Raising a lower bound with T1 and T2 operators, a few at a time: 8 electrons in 6 orbitals of thioformamide with its C–H6 bond stretched to 1.50 Å

Thioformamide (CH₃NS, SMILES NC=S), with its C–H6 bond stretched from 1.09 to 1.50 Å. It lies in the xy plane. Bond lengths in Å: N–C 1.34; C–S 1.63. We keep 8 electrons in 6 atom-centred combinations of RHF/cc-pVDZ orbitals, and freeze the other 24. They are 1 = pz(N), 2 = pz(C), 3 = pz(S), 4 = p(S), 5 = sp(C→H6), 6 = s(H6).

Let a_p and b_p remove an up and a down electron from orbital p, and E_pq = a_p†a_q + b_p†b_q. Then H = Σ h_pq E_pq + ½ Σ (pq|rs) (E_pq E_rs − δ_qr E_ps) is defined by these rounded integrals, with h_pq = h_qp and (pq|rs) = (qp|rs) = (rs|pq). Any others are set to zero. That can drop small repulsion integrals, apart from their mean field, which we add to h. With that and the rounding, this H is only a model of the active space. Energies are in millihartree.
h11 = −2449, h22 = −2747, h33 = −2398, h44 = −2406, h55 = −2857, h66 = −2146, h12 = −106, h13 = −1, h23 = −92, h45 = 79, h46 = −16, h56 = −198
(11|11) = 687, (11|22) = 339, (11|33) = 194, (11|44) = 199, (11|55) = 322, (11|66) = 214, (22|22) = 631, (22|33) = 290, (22|44) = 280, (22|55) = 591, (22|66) = 313, (33|33) = 475, (33|44) = 416, (33|55) = 267, (33|66) = 187, (44|44) = 461, (44|55) = 269, (44|66) = 191, (55|55) = 747, (55|66) = 406, (66|66) = 709
(12|12) = 5, (23|23) = 5, (25|25) = 57, (26|26) = 3, (34|34) = 26, (45|45) = 5, (56|56) = 11
(11|12) = −6, (11|13) = 8, (11|23) = −6, (11|45) = 2, (11|46) = 2, (11|56) = −7, (22|12) = −8, (22|23) = −10, (22|45) = 4, (22|56) = −17, (33|12) = −4, (33|13) = 2, (33|23) = 2, (33|45) = −6, (33|56) = −4, (44|12) = −4, (44|13) = 2, (44|45) = −7, (44|56) = −4, (55|12) = −12, (55|23) = −15, (55|45) = 18, (55|56) = −6, (66|12) = −4, (66|23) = −3, (66|45) = 9, (66|46) = −9, (66|56) = 7
(15|25) = −4, (23|45) = −3, (24|25) = 3, (25|34) = −3, (25|35) = −5

E₀ is the lowest energy of this finite-basis H for 8 electrons with total spin 0. ⟨H⟩ is linear in the moments γ_pq = ⟨E_pq⟩ and Γ(pq|rs) = ⟨E_pq E_rs⟩ − δ_qr γ_ps, the spin-free one- and two-electron reduced density matrices (RDMs). As H is real, we can take the state to be real, with γ_pq = γ_qp and Γ(pq|rs) = Γ(rs|pq) = Γ(qp|sr). Minimizing ⟨H⟩ over all values of the moments that meet a chosen set of necessary conditions is a semidefinite program, and gives a lower bound (the variational 2-RDM method, or bootstrap).

Our operators are the excitations E_pq, the triplet excitations M_pq = √6 b_p†a_q, the singlet pairs S_pq = b_q a_p + b_p a_q, the triplet pairs T_pq = √6 a_q a_p, the hole pairs S† and T†, and c_p = √2 a_p and c†. The square roots only clear fractions. Averaging a state over all directions of its spin leaves γ and Γ unchanged, so we always do so, for trial states too. Then γ and Γ determine the averages of our operators' products, through ⟨a_p†a_q⟩ = γ_pq/2, ⟨a_p†b_r†b_s a_q⟩ = [2Γ(pq|rs) + Γ(ps|rq)]/6 and ⟨a_p†a_r†a_s a_q⟩ = [Γ(pq|rs) − Γ(ps|rq)]/6, and the same with a and b exchanged.

The N-representability conditions that we impose are:
- Sum rules, two for the number of electrons and one for the total spin: Σ γ_pp = 8, Σ_r Γ(pq|rr) = 7γ_pq and Σ_r Γ(pr|rq) = −2γ_pq.
- The square O†O has ⟨O†O⟩ ≥ 0 for every real combination O of the operators in a chosen basis, so that their moment matrix ⟨A†B⟩ is positive semidefinite. It has a block for each type of operator, and the constant 1 counts as type E. Complete blocks give the P (S, T), Q (S†, T†) and G (E, M) conditions.

For a cubic operator O, the three-body terms cancel in the anticommutator {O†, O} = O†O + OO†, which we take as its square. So ⟨{O†, O}⟩ ≥ 0 is one more condition on the same moments (Erdahl). Cubic operators in the basis get blocks of their own, with entries ⟨{A†, B}⟩. The blocks Ec and Ma hold the products E_pq c_r (spin 1/2) and M_pq a_r (spin 3/2), and if complete they give the T2 condition. Sc and Ta hold S_pq c_r (spin 1/2) and T_pq a_r (spin 3/2), and give T1. Not all are independent, as S_pq c_r + S_qr c_p + S_rp c_q = 0.

This H is small enough to diagonalize, so we do that first. To make a trial state, we take the main kets of the exact lowest state, and optimize and round their amplitudes. This trial state, which we don't normalize, gives an upper bound. In its kets, pq creates the singlet pair a_p†b_q† + a_q†b_p†, and pp creates a_p†b_p†.
ψ = 500|11 33 44 56⟩ + 438|11 33 44 55⟩ + 419|11 23 44 56⟩ + 302|11 23 44 55⟩ + 298|12 33 44 56⟩ + 290|11 33 44 66⟩ + 280|11 23 44 66⟩ + 224|12 33 44 55⟩ − 196|13 22 44 56⟩ + 191|12 33 44 66⟩ + 172|11 33 46 55⟩ − 156|13 22 44 66⟩ + 151|11 22 44 56⟩ − 132|13 22 44 55⟩ + 119|11 22 44 66⟩ − 116|11 33 45 66⟩ + 103|11 22 44 55⟩ + 85|11 23 46 55⟩ + 84|12 33 46 55⟩ + 79|22 33 44 56⟩ − 70|11 23 45 66⟩ − 67|12 33 45 66⟩ + 57|22 33 44 55⟩ + 57|22 33 44 66⟩ − 37|13 22 46 55⟩ + 34|13 22 45 66⟩ + 31|11 25 36 44⟩ − 27|11 22 33 44⟩ + 27|11 33 55 66⟩ + 23|11 22 46 55⟩ + 22|22 33 46 55⟩ − 20|11 22 45 66⟩ + 20|16 25 33 44⟩ − 18|22 33 45 66⟩ + 14|12 33 55 66⟩ − 11|11 22 33 46⟩ + 11|11 23 55 66⟩ + 6|13 44 55 66⟩ − 5|11 22 33 66⟩ − 5|13 22 55 66⟩ − 4|11 25 34 66⟩ + 4|22 33 55 66⟩ − 3|11 22 33 56⟩ − 3|14 26 33 55⟩
Its energy is U ≈ −12108.237, and its correlation energy, counted from the determinant of its most occupied natural orbitals, is 49. The orbitals hold 1.70, 0.81, 1.49, 1.93, 1.10 and 0.97 electrons. By the gap we mean U minus the lower bound, and by a gain or loss a rise or fall of the lower bound. We also use E₀ to judge our progress and decide when to stop.

We start with every linear and quadratic operator in the basis. The bound is then −12110.277.

At each step we look for single operators or small groups that would rule out the current minimizer, and shortlist them, mainly by cheap estimates that use ψ. We try each candidate by solving again, and keep the one that raises the bound most per operator. Those that we show or work through are picked afterwards: the winner, and a sample that favours large gains and violations. Choices are made before rounding, and ties or very near ties are broken arbitrarily. Gains, losses and computed bounds follow from the rounded gaps, so a very small gain or loss shows as zero. Moments, matrix entries, weights and other diagnostics are each rounded from unrounded values, so they can disagree in the last digits, or show as zero when small. Numbers are computed in floating point unless they are called proved. Proved bounds are rounded outwards, and the windows between them come from the printed numbers, as do percentages. By the minimizer we mean the optimal moments, taken near their analytic centre if they aren't unique.

Step 1. The gap is 2.040. We try 18 candidates, and show 5.
The off-diagonal moments that lower the minimizer's energy most, relative to ψ, are Γ(25|52) = −0.477 (−0.461 in ψ; coefficient 57 in ⟨H⟩, counting every term with this moment), Γ(25|25) = −0.019 (−0.013 in ψ; coefficient 57 in ⟨H⟩) and Γ(25|35) = 0.016 (0.006 in ψ; coefficient −10 in ⟨H⟩).
Gains from some candidates: E34c6, E35c6, E36c4 and E36c5 → 0.037; M24a6, M25a6 and M35a6 → 0.093; M24a6, M25a6, M35a6 and M53a6 → 0.128; M25a6 and M35a6 → 0.033; M25a6, M35a6 and M53a6 → 0.046.
A larger group can help where its members can't. So when progress is slow, we may also add many of a block's operators at once, and repeatedly drop those that the certificate needs least. Of the groups along the way that are small enough for one step (never over 14) and keep over 15% of the gain that the pruning starts with, we take the one that gains most per operator. Blocks that are hardly violated or lack fewer than four operators are left out. A dash means that the operators added gain too little to be worth pruning, or that pruning left no such group. In blocks Ec, Ma and Sc the pruning starts from only 64 of the missing operators.
block | lowest eigenvalue if complete | missing operators | gain from all | group left by pruning | its gain | per operator
Ec | −0.021 | 216 | 1.958 | E15c6, E16c5, E25c6, E26c5, E35c6, E36c5, E52c5, E53c6, E55c2, E56c3, E62c5, E63c6, E65c2, E66c3 | 0.195 | 0.014
Ma | −0.018 | 90 | 1.657 | M11a2, M15a6, M24a6, M25a6, M31a2, M32a3, M34a6, M35a6, M52a4, M52a5, M52a6, M53a5, M53a6, M63a5 | 0.759 | 0.054
Sc | −0.022 | 90 | 1.290 | – | – | –
We keep M11a2, M15a6, M24a6, M25a6, M31a2, M32a3, M34a6, M35a6, M52a4, M52a5, M52a6, M53a5, M53a6 and M63a5.

In tables, O combines the new operators, and perhaps some already in the basis, so that its square has a negative average at the minimizer.

Steps 2 and 3, showing only what we keep:
step | gap | add | O | ⟨{O†, O}⟩ | in ψ | gain
2 | 1.281 | M42a4 | (no short one found with round coefficients and a sizeable violation) | – | – | 0.097
3 | 1.184 | M62a5 | M25a6 + 0.3 M42a4 − 0.3 M52a6 − 0.3 M62a5 − 0.24 M34a6 + 0.14 M24a6 | −0.0062 | 0.0028 | 0.067

If a square averages to −v at the minimizer, forcing it up to zero should raise the bound by about kv²/2, where k is its stiffness. A new operator often gains more than that, since it allows other squares too. One extra solve gives the stiffness of every square: 1/k = gᵀ(∇²Φ)⁻¹g, where g is the gradient of that average with respect to the independent moments, and Φ = −μ Σ log det is the interior-point solver's barrier, summed over the blocks and scalar inequalities, at the central path's point with μ = gap/200.

Step 4. The gap is 1.117. We try 30 candidates, and show 9.
add | lowest eigenvector of the enlarged matrix | eigenvalue −v | eigenvector's square in ψ | k | kv²/2 | gain
M14a6 | 0.8 M35a6 + 0.4 M15a6 + 0.2 M34a6 + 0.2 M14a6 + … | −0.00058 | 0.00067 | 56000 | 0.009 | 0.023
M21a2 | 0.5 M32a3 − 0.5 M11a2 − 0.5 M31a2 − 0.2 M21a2 + … | −0.00018 | 0.0014 | 88000 | 0.001 | 0.006
M21a2, M22a3, M51a5 | 0.6 M21a2 − 0.6 M22a3 + 0.3 M31a2 + 0.2 M11a2 + … | −0.0038 | 0.0027 | 6300 | 0.045 | 0.097
M21a2, M22a3, M61a5 | 0.5 M22a3 − 0.5 M21a2 − 0.5 M31a2 + 0.2 M32a3 + … | −0.0030 | 0.0017 | 7600 | 0.034 | 0.074
M22a3 | 0.7 M32a3 − 0.5 M31a2 + 0.3 M22a3 − 0.3 M25a6 + … | −0.00087 | 0.0015 | 12000 | 0.005 | 0.012
M34a5 | 0.8 M35a6 + 0.3 M15a6 − 0.3 M25a6 + 0.1 M34a5 + … | −0.0012 | 0.0013 | 47000 | 0.034 | 0.061
M43a4 | 0.7 M32a3 − 0.5 M31a2 − 0.3 M11a2 + 0.2 M43a4 + … | −0.00070 | 0.0010 | 79000 | 0.019 | 0.038
M61a5 | 0.7 M25a6 − 0.5 M32a3 + 0.4 M31a2 − 0.07 M61a5 + … | −0.00040 | 0.0013 | 50000 | 0.004 | 0.013
M61a6 | 0.6 M25a6 + 0.5 M31a2 − 0.5 M32a3 − 0.04 M61a6 + … | −0.00061 | 0.0010 | 84000 | 0.016 | 0.031
We keep M34a5, which takes two electrons from p(S) and sp(C→H6) and puts one into pz(S).

The dual solution is a certificate: it writes ⟨H⟩ as the bound plus nonnegative terms, such as weighted squares. A term's slack is its value in ψ, so the slacks add up to the gap and show where the bound, or ψ, falls short. In a tight certificate, an operator's square can therefore have a large weight only if the operator nearly annihilates ψ. A certificate's split into squares isn't unique, so squares that we quote in different places can come from different splits.

Step 5. The gap is 1.056. We try 29 candidates, and show 9.
Slack in each block or other part of the certificate, leaving out any that rounds to zero: E 0.47, M 0.14, S 0.04, S† 0.07, T† 0.12, Ma 0.22.
Terms with most slack, taking at most one from each block: the square of E66 − 0.78 E55 + 0.67 E56 − 0.56 E65 + … with weight 128 has 0.25; the square of M32a3 − 0.89 M35a6 − 0.83 M31a2 − 0.44 M15a6 + … with weight 41 has 0.17.
add | eigenvector | −v | in ψ | k | kv²/2 | gain
M14a5 | 0.7 M25a6 + 0.4 M35a6 + 0.3 M32a3 + 0.1 M14a5 + … | −0.00017 | 0.00067 | 54000 | 0.001 | 0.004
M21a2, M22a3, M51a5 | 0.6 M21a2 − 0.6 M22a3 + 0.3 M31a2 + 0.2 M11a2 + … | −0.0034 | 0.0027 | 6400 | 0.037 | 0.079
M24a5 | 0.8 M35a6 + 0.4 M34a5 + 0.2 M15a6 + 0.2 M24a5 + … | −0.0014 | 0.0015 | 25000 | 0.025 | 0.045
M41a6 | 0.8 M25a6 − 0.3 M52a6 − 0.2 M34a6 + 0.07 M41a6 + … | −0.00031 | 0.00082 | 33000 | 0.002 | 0.004
M43a6 | 0.6 M35a6 − 0.5 M25a6 + 0.3 M52a6 − 0.06 M43a6 + … | −0.00032 | 0.0010 | 44000 | 0.002 | 0.010
M51a5 | 0.7 M25a6 + 0.5 M31a2 − 0.4 M32a3 + 0.06 M51a5 + … | −0.00064 | 0.0014 | 50000 | 0.010 | 0.023
M51a6 | 0.5 M32a3 − 0.5 M25a6 − 0.4 M31a2 − 0.07 M51a6 + … | −0.00082 | 0.0010 | 64000 | 0.022 | 0.049
M61a5 | 0.7 M25a6 − 0.4 M32a3 + 0.3 M31a2 − 0.07 M61a5 + … | −0.00040 | 0.0013 | 50000 | 0.004 | 0.012
M61a6 | 0.6 M25a6 + 0.5 M31a2 − 0.5 M32a3 − 0.04 M61a6 + … | −0.00058 | 0.0010 | 88000 | 0.015 | 0.030
We keep M51a6, which takes two electrons from pz(N) and s(H6) and puts one into sp(C→H6).

Step 6. The gap is 1.007. We try 29 candidates, and show 9.
add | eigenvector | −v | in ψ | k | kv²/2 | gain
M12a3 | 0.6 M12a3 − 0.4 M25a6 + 0.4 M35a6 + 0.3 M15a6 + … | −0.00027 | 0.0012 | 33000 | 0.001 | 0.004
M14a6 | 0.8 M35a6 + 0.4 M15a6 + 0.2 M34a6 + 0.2 M14a6 + … | −0.00051 | 0.00059 | 61000 | 0.008 | 0.021
M21a2 | 0.6 M35a6 + 0.5 M11a2 − 0.4 M32a3 + 0.2 M21a2 + … | −0.00017 | 0.0014 | 96000 | 0.001 | 0.003
M21a2, M22a3, M51a5 | 0.6 M21a2 − 0.5 M22a3 + 0.3 M11a2 + 0.2 M31a2 + … | −0.0033 | 0.0026 | 6300 | 0.034 | 0.066
M24a5 | 0.7 M35a6 + 0.4 M34a5 + 0.2 M15a6 + 0.2 M24a5 + … | −0.0017 | 0.0015 | 22000 | 0.032 | 0.059
M42a6 | 0.8 M25a6 − 0.3 M52a6 − 0.3 M62a5 − 0.08 M42a6 + … | −0.00093 | 0.0012 | 14000 | 0.006 | 0.014
M51a5 | 0.7 M25a6 − 0.3 M11a2 − 0.3 M35a6 + 0.08 M51a5 + … | −0.00033 | 0.0011 | 43000 | 0.002 | 0.006
M51a5, M61a5 | 0.4 M31a2 − 0.4 M52a6 − 0.3 M11a2 − 0.3 M15a6 + … | −0.0015 | 0.0022 | 13000 | 0.015 | 0.022
M63a4 | 0.6 M25a6 − 0.5 M32a3 + 0.4 M31a2 − 0.04 M63a4 + … | −0.00028 | 0.0011 | 72000 | 0.003 | 0.009
We keep M24a5, which takes two electrons from p(S) and sp(C→H6) and puts one into pz(C).

Step 7. The gap is 0.948. We try 29 candidates, and show 6.
add | eigenvector | −v | in ψ | k | kv²/2 | gain
M12a3 | 0.7 M12a3 + 0.3 M15a6 − 0.3 M11a2 − 0.3 M25a6 + … | −0.00045 | 0.0015 | 19000 | 0.002 | 0.006
M14a6 | 0.8 M35a6 + 0.5 M15a6 + 0.2 M14a6 + 0.2 M34a5 + … | −0.00076 | 0.00068 | 38000 | 0.011 | 0.031
M21a2, M22a3 | 0.6 M21a2 − 0.6 M22a3 + 0.3 M31a2 − 0.2 M62a5 + … | −0.0027 | 0.0020 | 5900 | 0.022 | 0.025
M21a2, M22a3, M51a5 | 0.7 M21a2 − 0.6 M22a3 + 0.2 M31a2 − 0.2 M62a5 + … | −0.0037 | 0.0025 | 5800 | 0.040 | 0.070
M41a4 | 0.7 M35a6 − 0.5 M25a6 + 0.2 M15a6 + 0.06 M41a4 + … | −0.00014 | 0.0010 | 150000 | 0.001 | 0.005
M62a4 | 0.6 M32a3 − 0.5 M31a2 − 0.4 M35a6 + 0.06 M62a4 + … | −0.00029 | 0.00088 | 280000 | 0.012 | 0.025
We keep M14a6, which takes two electrons from p(S) and s(H6) and puts one into pz(N).

Step 8. The gap is 0.917. We try 30 candidates, and show 6.
add | eigenvector | −v | in ψ | k | kv²/2 | gain
M12a3 | 0.7 M12a3 − 0.4 M11a2 + 0.3 M15a6 + 0.3 M32a3 + … | −0.0012 | 0.0015 | 17000 | 0.012 | 0.024
M14a5 | 0.7 M35a6 + 0.5 M34a6 + 0.3 M14a5 − 0.3 M34a5 + … | −0.00029 | 0.0010 | 15000 | 0.001 | 0.005
M21a2, M22a3, M51a5 | 0.7 M21a2 − 0.6 M22a3 + 0.2 M31a2 − 0.2 M62a5 + … | −0.0042 | 0.0025 | 5500 | 0.049 | 0.067
M21a2, M22a3, M51a5, M61a5, M63a6 | 0.6 M21a2 − 0.4 M22a3 − 0.3 M53a5 − 0.3 M51a5 + … | −0.0058 | 0.0028 | 4300 | 0.072 | 0.131
M21a2, M22a3, M51a5, M63a6 | 0.6 M21a2 − 0.5 M22a3 − 0.3 M53a5 + 0.2 M11a2 + … | −0.0050 | 0.0023 | 5100 | 0.064 | 0.092
M62a4 | 0.5 M32a3 − 0.5 M31a2 − 0.4 M35a6 + 0.06 M62a4 + … | −0.00027 | 0.00083 | 260000 | 0.009 | 0.023
We keep M21a2, M22a3, M51a5, M61a5 and M63a6. To see why M53a5 and M63a6 go together, note that M53a5|11 33 44 56⟩ = −M63a6|11 33 44 56⟩. So this ket of ψ is annihilated by M53a5 + M63a6. Its square averages to 0.21 in ψ, against 1.8 for M53a5 alone. The new certificate has M63a6 in the square of M21a2 + 0.95 M32a3 − 0.64 M53a5 − 0.51 M63a6 + …, with weight 7.6.

Step 9. The gap is 0.786. We try 24 candidates, and show 6.
Slack by part: E 0.38, M 0.06, S 0.02, S† 0.08, T† 0.05, Ma 0.20.
add | eigenvector | −v | in ψ | k | kv²/2 | gain
M11a3 | 0.6 M22a3 − 0.5 M21a2 + 0.3 M11a3 − 0.3 M32a3 + … | −0.00068 | 0.0014 | 63000 | 0.015 | 0.022
M12a3 | 0.9 M12a3 − 0.2 M11a2 + 0.2 M22a3 + 0.2 M51a5 + … | −0.0016 | 0.00077 | 13000 | 0.017 | 0.026
M21a3, M42a5, M42a6 | 0.6 M22a3 − 0.4 M52a6 + 0.3 M25a6 + 0.3 M53a5 + … | −0.0024 | 0.0018 | 8400 | 0.024 | 0.040
M42a6, M61a4 | 0.4 M52a6 − 0.4 M53a5 − 0.3 M25a6 − 0.3 M61a5 + … | −0.0018 | 0.0016 | 8800 | 0.014 | 0.026
M53a4 | 0.5 M21a2 − 0.4 M53a5 − 0.4 M22a3 − 0.05 M53a4 + … | −0.00033 | 0.0016 | 120000 | 0.007 | 0.013
M62a4 | 0.4 M63a5 + 0.3 M53a5 − 0.3 M21a2 + 0.2 M62a4 + … | −0.0019 | 0.0010 | 20000 | 0.036 | 0.068
We keep M62a4, which takes two electrons from pz(C) and p(S) and puts one into s(H6).

Step 10. The gap is 0.718. We try 23 candidates, and show 8.
add | eigenvector | −v | in ψ | k | kv²/2 | gain
M12a3 | 0.8 M12a3 − 0.2 M11a2 + 0.2 M22a3 − 0.2 M63a5 + … | −0.0014 | 0.00087 | 14000 | 0.014 | 0.021
M14a5 | 0.5 M25a6 + 0.4 M35a6 + 0.4 M15a6 + 0.3 M14a5 + … | −0.00045 | 0.00085 | 35000 | 0.004 | 0.009
M21a3 | 0.8 M22a3 + 0.3 M25a6 − 0.3 M21a2 − 0.2 M21a3 + … | −0.0012 | 0.0013 | 24000 | 0.017 | 0.027
M31a3 | 0.6 M35a6 − 0.4 M25a6 + 0.3 M15a6 − 0.1 M31a3 + … | −0.000089 | 0.00082 | 300000 | 0.001 | 0.003
M41a5 | 0.5 M31a2 − 0.4 M32a3 + 0.3 M25a6 − 0.1 M41a5 + … | −0.00035 | 0.0013 | 52000 | 0.003 | 0.013
M42a5 | 0.7 M35a6 + 0.3 M11a2 + 0.3 M34a5 + 0.04 M42a5 + … | −0.00011 | 0.00091 | 150000 | 0.001 | 0.005
M43a6 | 0.5 M25a6 − 0.4 M52a6 − 0.3 M62a5 + 0.2 M43a6 + … | −0.0015 | 0.00093 | 8600 | 0.010 | 0.013
M53a4 | 0.5 M25a6 − 0.4 M21a2 + 0.4 M22a3 + 0.04 M53a4 + … | −0.00025 | 0.0020 | 55000 | 0.002 | 0.005
We keep M21a3, which takes two electrons from pz(N) and pz(S) and puts one into pz(C). Note that M22a3|12 33 44 56⟩ = M21a3|11 33 44 56⟩. These kets have amplitudes 298 and 500 in ψ, so they cancel in M22a3 − 0.6 M21a3. Its square averages to 0.012 in ψ, against 0.60 for M22a3 alone. The new certificate has M21a3 in the square of M22a3 + 0.95 M25a6 − 0.52 M21a2 − 0.28 M21a3 + …, with weight 17, and its cross terms with M21a3 supply −15 of the coefficient −20 of Γ(22|23) in ⟨H⟩.

Step 11. The gap is 0.691. We try 22 candidates, and show 8.
add | eigenvector | −v | in ψ | k | kv²/2 | gain
M12a3 | 0.8 M12a3 + 0.3 M22a3 − 0.2 M11a2 − 0.2 M35a6 + … | −0.0012 | 0.00069 | 16000 | 0.012 | 0.019
M31a3 | 0.7 M22a3 + 0.4 M11a2 − 0.3 M21a3 − 0.3 M31a3 + … | −0.00036 | 0.00052 | 56000 | 0.004 | 0.008
M41a4 | 0.5 M22a3 − 0.5 M11a2 − 0.5 M21a2 + 0.2 M41a4 + … | −0.00072 | 0.0011 | 40000 | 0.010 | 0.021
M41a6 | 0.5 M25a6 + 0.4 M32a3 − 0.3 M52a6 + 0.1 M41a6 + … | −0.00056 | 0.0010 | 18000 | 0.003 | 0.006
M43a5 | 0.6 M22a3 − 0.5 M21a2 − 0.3 M11a2 + 0.1 M43a5 + … | −0.00019 | 0.0012 | 52000 | 0.001 | 0.004
M43a6 | 0.5 M25a6 − 0.4 M52a6 − 0.3 M62a5 + 0.2 M43a6 + … | −0.0012 | 0.00090 | 9300 | 0.007 | 0.011
M51a4 | 0.7 M22a3 − 0.4 M21a2 − 0.4 M11a2 + 0.04 M51a4 + … | −0.00024 | 0.0010 | 130000 | 0.004 | 0.008
M61a4 | 0.6 M22a3 − 0.4 M31a2 + 0.4 M32a3 − 0.04 M61a4 + … | −0.00024 | 0.00038 | 190000 | 0.005 | 0.012
We keep M41a4, which takes two electrons from pz(N) and p(S) and puts one into p(S).

Step 12. The gap is 0.670. We try 19 candidates, and show 8.
Terms with most slack: the square of E66 − 0.96 E55 + 0.74 E56 + 0.99 + … with weight 100 has 0.23; the square of M35a6 − 0.62 M25a6 − 0.56 M22a3 + 0.52 M15a6 + … with weight 30 has 0.07.
add | eigenvector | −v | in ψ | k | kv²/2 | gain
M12a3 | 0.8 M12a3 + 0.3 M22a3 − 0.2 M11a2 − 0.2 M51a6 + … | −0.0014 | 0.00057 | 15000 | 0.015 | 0.020
M12a3, M43a6, M63a4 | 0.7 M12a3 − 0.3 M63a5 + 0.3 M62a5 + 0.2 M52a6 + … | −0.0022 | 0.00054 | 10000 | 0.024 | 0.062
M14a5 | 0.5 M25a6 + 0.3 M14a5 + 0.3 M35a6 − 0.3 M63a5 + … | −0.00033 | 0.00069 | 39000 | 0.002 | 0.006
M41a6 | 0.4 M32a3 + 0.4 M25a6 − 0.3 M52a6 + 0.1 M41a6 + … | −0.00083 | 0.0013 | 22000 | 0.008 | 0.011
M42a5 | 0.6 M35a6 − 0.5 M22a3 + 0.3 M34a5 + 0.05 M42a5 + … | −0.00021 | 0.0010 | 82000 | 0.002 | 0.007
M43a4 | 0.5 M11a2 + 0.4 M21a2 − 0.4 M43a4 + 0.3 M32a3 + … | −0.00040 | 0.0010 | 43000 | 0.003 | 0.006
M43a6 | 0.4 M52a6 − 0.4 M25a6 − 0.3 M32a3 − 0.2 M43a6 + … | −0.0013 | 0.00087 | 13000 | 0.011 | 0.025
M61a6 | 0.5 M11a2 + 0.4 M22a3 + 0.3 M51a5 + 0.3 M61a6 + … | −0.00043 | 0.00045 | 35000 | 0.003 | 0.007
We keep M43a6, which takes two electrons from pz(S) and s(H6) and puts one into p(S).

Step 13. The gap is 0.645. We try 16 candidates, and show 8.
add | eigenvector | −v | in ψ | k | kv²/2 | gain
M11a3 | 0.6 M11a2 − 0.4 M11a3 + 0.4 M21a2 + 0.3 M35a6 + … | −0.00034 | 0.00049 | 53000 | 0.003 | 0.008
M12a3 | 0.8 M12a3 − 0.3 M11a2 + 0.3 M22a3 − 0.2 M51a6 + … | −0.0011 | 0.00057 | 16000 | 0.010 | 0.015
M41a5 | 0.4 M31a2 − 0.3 M32a3 − 0.3 M52a6 − 0.07 M41a5 + … | −0.00014 | 0.00094 | 140000 | 0.001 | 0.005
M42a6 | 0.4 M35a6 + 0.4 M63a5 + 0.4 M61a5 − 0.08 M42a6 + … | −0.00051 | 0.0010 | 71000 | 0.009 | 0.014
M43a4 | 0.5 M11a2 + 0.4 M21a2 − 0.3 M43a4 − 0.3 M63a6 + … | −0.00028 | 0.00059 | 96000 | 0.004 | 0.008
M43a5 | 0.5 M22a3 + 0.4 M25a6 − 0.3 M21a2 + 0.08 M43a5 + … | −0.000068 | 0.00090 | 190000 | <0.001 | 0.002
M61a4 | 0.6 M31a2 − 0.6 M32a3 − 0.3 M35a6 + 0.022 M61a4 + … | −0.000058 | 0.00023 | 360000 | 0.001 | 0.003
M63a4 | 0.5 M63a5 + 0.3 M61a5 − 0.3 M52a6 + 0.06 M63a4 + … | −0.00054 | 0.00090 | 58000 | 0.008 | 0.014
We keep M12a3, which takes two electrons from pz(C) and pz(S) and puts one into pz(N).

Step 14. The gap is 0.630. We try 19 candidates, and show 8.
add | eigenvector | −v | in ψ | k | kv²/2 | gain
M14a5 | 0.5 M25a6 + 0.4 M35a6 + 0.4 M14a5 + 0.4 M15a6 + … | −0.00062 | 0.00049 | 38000 | 0.007 | 0.017
M41a5 | 0.5 M31a2 + 0.4 M25a6 − 0.3 M52a6 − 0.07 M41a5 + … | −0.00016 | 0.00066 | 130000 | 0.002 | 0.005
M41a6 | 0.4 M35a6 + 0.3 M63a5 − 0.3 M62a5 + 0.1 M41a6 + … | −0.00030 | 0.00089 | 110000 | 0.005 | 0.009
M42a5 | 0.4 M22a3 + 0.4 M62a5 + 0.4 M52a6 − 0.07 M42a5 + … | −0.00027 | 0.00079 | 56000 | 0.002 | 0.006
M42a5, M51a4, M53a4 | 0.4 M52a6 + 0.4 M62a5 − 0.3 M21a2 + 0.3 M22a3 + … | −0.0011 | 0.00080 | 18000 | 0.011 | 0.032
M42a6 | 0.4 M35a6 + 0.4 M63a5 − 0.4 M52a6 − 0.08 M42a6 + … | −0.00047 | 0.00075 | 110000 | 0.012 | 0.013
M43a4 | 0.4 M35a6 − 0.3 M43a4 − 0.3 M12a3 + 0.3 M11a2 + … | −0.00024 | 0.00053 | 110000 | 0.003 | 0.009
M63a4 | 0.5 M63a5 − 0.5 M12a3 + 0.3 M61a5 + 0.08 M63a4 + … | −0.00081 | 0.00070 | 49000 | 0.016 | 0.022
We keep M63a4, which takes two electrons from pz(S) and p(S) and puts one into s(H6).

Steps 15 to 21, showing only what we keep:
step | gap | add | O | ⟨{O†, O}⟩ | in ψ | gain
15 | 0.608 | M14a5 | (no short one found with round coefficients and a sizeable violation) | – | – | 0.017
16 | 0.591 | M42a6 | (no short one found with round coefficients and a sizeable violation) | – | – | 0.014
17 | 0.577 | M43a5, M61a4 | (no short one found with round coefficients and a sizeable violation) | – | – | 0.017
18 | 0.560 | M41a5, M41a6, M42a5 | (no short one found with round coefficients and a sizeable violation) | – | – | 0.035
19 | 0.525 | M11a3 | (no short one found with round coefficients and a sizeable violation) | – | – | 0.009
20 | 0.516 | M51a4 | (no short one found with round coefficients and a sizeable violation) | – | – | 0.006
21 | 0.510 | M53a4 | (no short one found with round coefficients and a sizeable violation) | – | – | 0.010

At steps 7, 11, 17 and 20 we also tried adding many operators at once and pruning them, but got no better small group. With 41 operators added, the bound is −12108.737 and the gap is 0.500. We stop here, after trying one more step and undoing it, because its best candidate, M11a5, M11a6, M12a5, M12a6, M13a6, M21a6, M22a6, M23a5, M31a5, M31a6, M32a4, M33a6, M55a6 and M65a6, found by adding many operators at once and pruning them, would gain 0.041, which is only 0.0029 per operator.

To judge what completing one block would gain, we can add up kv²/2 over the negative eigenvectors that it would have at the last minimizer:
block | lowest eigenvalue | Σ kv²/2 | gain
Ec | −0.0026 | 0.42 | 0.421
Ma | −0.0031 | 0.068 | 0.117
Sc | −0.0025 | 0.049 | 0.077
Ta | 0.0004 | 0 | 0.000
Completing every cubic block would leave a gap of 0.078.

A cheaper search takes the candidate with the highest score per operator at each step, without trying the others. Let −v be the lowest eigenvalue that the candidate's block would have at the minimizer, and s the average in ψ of that eigenvector's square. To offset the factors √6, we divide the violations in blocks Ma and Ta by 1.5 before comparing them. From the same start, each score picks up to 14 operators, and stops sooner if it finds no candidate that fits. These are its picks, and the gap after each:
By the violation v: M24a6, M25a6 and M35a6 → 1.947; M34a6 and M52a6 → 1.894; E25c6, E26c5, E34c6 and E36c4 → 1.836; E24c6 → 1.791; E35c5 → 1.718; E16c6 → 1.652; E52c6 → 1.565; E56c2 → 1.477.
By the relative violation v/(v + s): M25a6 and M35a6 → 2.007; M24a6 → 1.947; M53a6 → 1.912; M34a6 → 1.907; M63a6 → 1.860; M52a5 and M62a5 → 1.720; M15a6 → 1.706; M34a5 → 1.683; M11a2 and M32a3 → 1.418; M31a2 → 1.214; M14a6 → 1.189.
By their product v²/(v + s): M24a6, M25a6 and M35a6 → 1.947; M34a6 and M52a6 → 1.894; M22a6, M44a5 and M55a6 → 1.819; M22a5 and M65a6 → 1.726; M44a6 → 1.691; M45a6 → 1.644; M15a6 and M62a6 → 1.566.
By the estimate kv²/2, capped at gap × v/(v + s): M22a6, M33a5, M55a6 and M65a6 → 1.952; M12a5 → 1.909; M32a5 → 1.867; M45a6 → 1.803; M44a5 → 1.767; M32a4 → 1.739; M21a5 and M23a5 → 1.670; M24a6, M25a6 and M35a6 → 1.588.
The search above, which also added many operators at once and pruned them, left 1.281 after 14 operators.

The sum-of-squares certificate for the conditions that we chose, rounded to rational numbers and verified in exact arithmetic, proves E₀ ≥ −12108.738. These are some of its main squares:
weight | operator | slack
45 | M35a6 + 0.59 M15a6 + 0.57 M25a6 − 0.29 M11a3 + … | 0.02
32 | M31a2 − 0.66 M32a3 − 0.4 M22a3 + 0.36 M53a6 + … | 0.03
25 | M22a3 + 0.6 M12a3 + 0.56 M42a4 − 0.46 M21a2 + … | 0.03
18 | M25a6 + 0.54 M12a3 − 0.45 M52a6 − 0.41 M11a2 + … | 0.02
14 | M63a5 − 0.91 M52a6 + 0.84 M61a5 − 0.72 M62a5 + … | 0.03
6.9 | M12a3 − 0.5 M11a2 + 0.44 M14a5 − 0.4 M14a6 + … | 0.01
Note that M22a3|12 33 44 56⟩ = M21a2|11 23 44 56⟩. These kets have amplitudes 298 and 419 in ψ, so they cancel in M22a3 − 0.71 M21a2. Its square averages to 0.014 in ψ, against 0.60 for M22a3 alone.
Note that (M62a5)†|11 33 44 66⟩ = −(M52a6)†|11 33 44 55⟩. These kets have amplitudes 290 and 438 in ψ, so they cancel in the adjoint of M62a5 + 0.66 M52a6. Its square averages to 0.21 in ψ, against 0.92 for M62a5 alone.
Note that M12a3|22 33 44 56⟩ = −M11a2|13 22 44 56⟩. These kets have amplitudes 79 and −196 in ψ, so they cancel in M12a3 − 0.4 M11a2. Its square averages to 0.0047 in ψ, against 0.047 for M12a3 alone.

With the trial state, we have proved −12108.738 ≤ E₀ ≤ −12108.236, a window of 0.502, or 1.0% of ψ's correlation energy. Our earlier diagonalization gave E₀ ≈ −12108.276, so the lower bound is off by 0.462 and the upper by 0.040.